Weighted clusters for the spin-1/2 Heisenberg model on the J₁–J₂ body-centred cubic lattice, J = (1, 1)

Spins 1/2 sit on the infinite J₁–J₂ body-centred cubic lattice. Its 3D cell has one site (A), and A(1,0,0) is A shifted by (1,0,0) cells. Each cell's seven bonds form two symmetry classes:
class 1, J₁ = 1: A–A(1,0,0), A–A(0,1,0), A–A(0,0,1), A–A(1,1,1) (first neighbours, making a connected net)
class 2, J₂ = 1: A–A(1,1,0), A–A(1,0,1), A–A(0,1,1) (second neighbours, making separate nets)
H = Σ J Sᵢ·Sⱼ counts each bond once, with ħ = 1. Bound the ground-state energy per site, e.

Bounds are rounded outwards (lower ones down, upper ones up), and a tiny safety margin can shift even round values. Gaps and percentages come from the printed numbers.

Let c₁, c₂ be the means of ⟨S·S⟩ over each class. Then e = 4c₁ + 3c₂. Adding angular momenta shows 6c₂ ≥ −2 on a six-arm star (A, A(1,1,0), A(−1,−1,0), A(1,0,1), A(−1,0,−1), A(0,1,1), A(0,−1,−1)) and 6c₁ + 3c₂ ≥ −7/4 on a triangular bipyramid (A, A(1,0,0), A(0,−1,−1), A(0,−1,0), A(0,0,−1)). Multiplying by 1/6 and 2/3 and summing gives e ≥ −1.5000.

Any state bounds e from above. These repeat a unit along the given cell vectors, perhaps with commuting or disjoint gates on top, so that interval arithmetic can evaluate them on the infinite lattice.
optimized unit | repeated by | e ≤
four unentangled spins | (1,1,2) (1,−1,0) (0,1,−1) | −0.75 + 10⁻⁶
four spins with 28 commuting gates exp(−iθSᶻSᶻ), one a bond, in local axes | (1,1,2) (1,−1,0) (0,1,−1) | −0.9079
one 16-site cluster | (2,2,0) (2,0,2) (0,2,2) | −0.8438
one 16-site cluster joined by four 4-site gates | (2,2,0) (2,0,2) (0,2,2) | −0.8725

For Anderson's cluster bound, spread one cell's total couplings, 4 for c₁ and 3 for c₂, over the matching terms in a cluster, to make an operator W. Averaged over its symmetry copies, ⟨W⟩ = e in the ground state, so e ≥ λ for its lowest eigenvalue λ. The weights can be tuned, and other terms added with weights that cancel over equivalent places, since neither changes that average. These are six of 50 clusters tried with tuned weights, each the best trade-off of bound and simplicity in its size range, except V, picked as a weaker contrast:
I, A with four of its 14 neighbours: A, A(−1,0,0), A(0,1,0), A(0,0,1), A(−1,−1,−1)
II, a triangle with five of its 25 neighbours: A, A(1,0,0), A(0,0,−1), A(1,0,−1), A(1,1,0), A(0,−1,−1), A(0,−1,0), A(1,1,1)
III, a class-2 square with six of its 34 neighbours: A, A(1,1,0), A(1,0,−1), A(0,−1,−1), A(0,0,−1), A(1,0,0), A(0,−1,0), A(2,1,0), A(1,1,1), A(1,−1,−1)
IV, a triangle with ten of its 25 neighbours: A, A(1,0,0), A(0,0,−1), A(1,1,0), A(0,−1,−1), A(1,0,1), A(−1,0,−1), A(0,1,0), A(0,−1,0), A(1,1,1), A(−1,−1,−1), A(−1,−1,0), A(0,1,1)
V, a class-2 square with nine of its 34 neighbours: A, A(1,1,0), A(1,0,−1), A(0,−1,−1), A(0,0,−1), A(0,1,0), A(1,1,−1), A(−1,−1,−1), A(0,−1,−2), A(−1,0,−1), A(0,1,−1), A(0,0,−2), A(−1,−1,−2)
VI, A with its 14 neighbours: A, A(1,1,0), A(−1,−1,0), A(1,0,1), A(−1,0,−1), A(0,1,1), A(0,−1,−1), A(1,0,0), A(−1,0,0), A(0,1,0), A(0,−1,0), A(0,0,1), A(0,0,−1), A(1,1,1), A(−1,−1,−1)

The table has certified lower bounds on e, with the number of free weights in brackets. The gap is from a row's best bound to the best trial state's energy, relative to that energy's magnitude, 0.9079.
cluster | sites | bonds by class | equal weights | tuned weights | added pair terms | added four-site terms | gap | seconds
I | 5 | 4+3 | −2.2501 | −1.5834 (1) | none free | none free | 74% | <0.1
II | 8 | 12+7 | −1.4578 | −1.2979 (10) | −1.2956 (14) | −1.2699 (85) | 40% | 0.3
III | 10 | 16+9 | −1.3691 | −1.1512 (4) | −1.1460 (6) | −1.1268 (37) | 24% | 0.7
IV | 13 | 24+13 | −1.3159 | −1.0745 (11) | −1.0694 (22) | not run | 18% | 1
V | 13 | 24+16 | −1.2343 | −1.1504 (3) | −1.1466 (5) | −1.1391 (66) | 25% | 12
VI | 15 | 32+18 | −1.2198 | −1.0467 (2) | −1.0457 (3) | not run | 15% | 3
On VI, tuned weights close 55% of the gap from −1.2198 and added pair terms 0.32%.

Number the sites of VI from 1 to 15. Each row's terms share its weight evenly.
for | terms | equal weight | mean in a ground state of that W | tuned weight
c₁ | 1–8, 1–9, 1–10, 1–11, 1–12, 1–13, 1–14, 1–15 | 1 | 0.056 | 2.39
c₁ | 2–8, 2–10, 2–13, 2–14, 3–9, 3–11, 3–12, 3–15, 4–8, 4–11, 4–12, 4–14, 5–9, 5–10, 5–13, 5–15, 6–9, 6–10, 6–12, 6–14, 7–8, 7–11, 7–13, 7–15 | 3 | −0.101 | 1.61
c₂ | 1–2, 1–3, 1–4, 1–5, 1–6, 1–7 | 1 | −0.325 | 2.59
c₂ | 8–11, 8–13, 8–14, 9–10, 9–12, 9–15, 10–13, 10–14, 11–12, 11–15, 12–14, 13–15 | 2 | −0.324 | 0.41
Equal weights let c₁ be −0.101 on 2–8 but 0.056 on the equivalent 1–8. Tuning gives these two terms the weights 0.067 and 0.30, and both means become −0.027 in a mixture of the tuned W's lowest states. For total Sᶻ = 1/2, 3/2, 5/2, 7/2, 9/2, W's lowest levels are −1.0467, −1.0467, −1.0467, −1.0467, −1.0245, and no other sector goes below the least of them. With these rounded weights, interval Cholesky factorization proves W ≥ −1.0467, so e ≥ −1.0467.

That optimum still tells apart operators that the lattice makes equivalent. Added terms equalize the set below.
added terms | mean beforehand | weight
S·S on 2–4, 2–5, 2–6, 2–7, 3–4, 3–5, 3–6, 3–7, 4–6, 4–7, 5–6, 5–7 | 0.233 | 0.43
S·S on 8–10, 8–12, 8–15, 9–11, 9–13, 9–14, 10–12, 10–15, 11–13, 11–14, 12–15, 13–14 | 0.227 | −0.43
The four earlier weights are now 2.4, 1.6, 2.56, 0.44. With this rounding, W ≥ −1.0458, so e ≥ −1.0458, a gain of 0.0009. The table's −1.0457 comes from a separate certificate, with the weights tuned to seven decimals.

The best lower bound is the table's entry for VI with added pair terms, whose certificate isn't printed. So −1.0457 ≤ e ≤ −0.9079, which is 0.1579 to 0.2957 below the unentangled state's −0.75.
uncertified mean | optimum of cluster VI | best trial state | difference × coefficient in e
c₁ | −0.0272 | −0.0149 | 0.0492
c₂ | −0.3122 | −0.2828 | 0.0882
The last column adds up to 0.1374, which differs from cluster VI's gap of 0.1378 owing to rounding.

Retuning cluster IV, without added terms, at other values of J₂ gives these bounds, beside its uncertified means:
J₂ | e ≥ | c₁ | c₂
0.25 | −1.1402 | −0.33 | 0.24
0.5 | −0.9669 | −0.32 | 0.21
0.75 | −0.8745 | −0.12 | −0.17
1.25 | −1.3056 | −0.03 | −0.31
1.5 | −1.5446 | −0.02 | −0.32
2 | −2.0321 | −0.02 | −0.33
Used as a trial state at another J₂, the original ground state has energy e + (3c₂)(J₂ − 1), which can't be below that row's bound. Since e ≤ −0.9079, J₂ = 2 gives c₂ ≥ (−2.0321 + 0.9079)/3 ≥ −0.375 and J₂ = 0.75 gives c₂ ≤ (−0.8745 + 0.9079)/(−0.75) ≤ −0.044.